Frustrating spins 1/2 and 3/2 on a 10-site fragment of the simple cubic lattice

Sites 1, 3, 5, 6, 7, 9 have spin s = 1/2; sites 2, 4, 8, 10 have spin s = 3/2. H = Σ J Sᵢ·Sⱼ over 14 bonds:
J = 1 on 1–3, 1–6, 2–8, 3–9, 4–10, 5–6, 6–7, 6–9
J = −1 on 8–9, 9–10
J = x on 2–3, 3–4, 5–8, 7–10
As x rises from 0, bound the first point x* at which the ground state's total spin changes.

Bounds are rounded outwards (lower ones down, upper ones up), and the intercepts and slopes of the states' lines are rounded up. Percentages come from the printed bounds.

Write H = A + xB. For x ≤ 0, Lieb–Mattis applies to the sublattices {1,5,7,8,9,10} and {2,3,4,6}, of spins 4×1/2 + 2×3/2 = 5 and 2×3/2 + 2×1/2 = 4, so S = 1. Let E be the lowest energy with S = 1, and F that of the other 9 sectors. Certified diagonalization (0.3 s) gives, at x = 0:
S | multiplets | energy ≥ | slope ⟨B⟩ ≤
0 | 166 | −10.202 | −0.253
1 | 438 | −10.611 | 1.346
2 | 564 | −9.842 | 1.699
3 | 532 | −8.847 | 1.837
4 | 396 | −7.553 | 1.673
The 5 sectors left out have energy ≥ −5.751.

Split B into solvable pieces, with S(…) summing spins:
  S₃·S(2,4) ≥ −(1/2)×(3 + 1) = −2
  S₅·S₈ ≥ −(1/2)×(3/2 + 1) = −1.25; likewise S₇·S₁₀
So B ≥ −2 − 2×1.25 = −4.5. By Weyl, F ≥ −10.202 − 4.5x while E's state at x = 0 gives E ≤ −10.61 + 1.346x, so x* ≥ 0.408/5.846 ≥ 0.0697.

E and F are concave, so they lie above their chords and below their states' lines ⟨A⟩ + x⟨B⟩. The spin holds while one of E's lines is under F's chords, and has changed once one of F's lines is under E's chords. A coarse scan first finds the spin changed at x = 0.5, so start there.
x = 0.5: E ≥ −10.82 with line −9.541 − 2.556x, and F ≥ −11.015 (S = 0) with line −9.506 − 3.015x.
  −10.61 + 1.346x minus F's chord is −0.408 at 0 and 1.078 at 0.5, so x* ≥ 0.5×0.408/1.486 ≥ 0.13.
  −9.506 − 3.015x minus E's chord is 1.105 at 0 and −0.1935 at 0.5, so x* ≤ 0.5×1.105/1.2985 ≤ 0.43.
x = 0.3: E ≥ −10.474 with line −10.247 − 0.751x, and F ≥ −10.508 (S = 0) with line −9.921 − 1.954x.
  −10.61 + 1.346x minus F's chord is −0.408 at 0 and 0.3018 at 0.3, so x* ≥ 0.3×0.408/0.7098 ≥ 0.17.
  −9.921 − 1.954x minus E's chord is 0.69 at 0 and −0.0332 at 0.3, so x* ≤ 0.3×0.69/0.7232 ≤ 0.29.
x = 0.2: E ≥ −10.447 with line −10.479 + 0.168x, and F ≥ −10.346 (S = 0) with line −10.088 − 1.285x.
  [0, 0.2] is safe: at worst, at 0.2, −10.445 < −10.346.
  −10.247 − 0.751x minus F's chord is −0.0512 at 0.2 and 0.0357 at 0.3, so x* ≥ 0.2 + 0.1×0.0512/0.0869 ≥ 0.258.
  −9.921 − 1.954x minus E's chord is 0.1352 at 0.2 and −0.0332 at 0.3, so x* ≤ 0.2 + 0.1×0.1352/0.1684 ≤ 0.281.
x = 0.27: E ≥ −10.4554 with line −10.3329 − 0.453x, and F ≥ −10.4518 (S = 0) with line −9.9782 − 1.7536x.
  [0.2, 0.27] is safe: at worst, at 0.27, −10.455 < −10.452.
  −10.3329 − 0.453x minus F's chord is −0.00341 at 0.27 and 0.0392 at 0.3, so x* ≥ 0.27 + 0.03×0.00341/0.04261 ≥ 0.2724.
  −9.9782 − 1.7536x minus E's chord is 0.003728 at 0.27 and −0.03028 at 0.3, so x* ≤ 0.27 + 0.03×0.003728/0.034008 ≤ 0.2733.
x = 0.2737: E ≥ −10.4571 with line −10.3232 − 0.4889x, and F ≥ −10.4583 (S = 0) with line −9.9714 − 1.7785x.
  −10.3232 − 0.4889x minus F's chord is −0.003403 at 0.27 and 0.00128807 at 0.2737, so x* ≥ 0.27 + 0.0037×0.003403/0.00469107 ≥ 0.2726.
  −9.9782 − 1.7536x minus E's chord is 0.003728 at 0.27 and −0.00106032 at 0.2737, so x* ≤ 0.27 + 0.0037×0.003728/0.00478832 ≤ 0.2729.

So 0.2726 ≤ x* ≤ 0.2729. The width is 0.11% of the lower end, and Weyl's bound reached 26% of that end. To first order in x, S = 0 would cross at (−10.202 + 10.611)/(1.346 + 0.253) ≈ 0.256. Classical spins start to cant near 0.100. Further diagonalization finds a ground state with S = 0 at x = 0.274, 0.5, 1, 1.5, 2, 3, 5 and 10.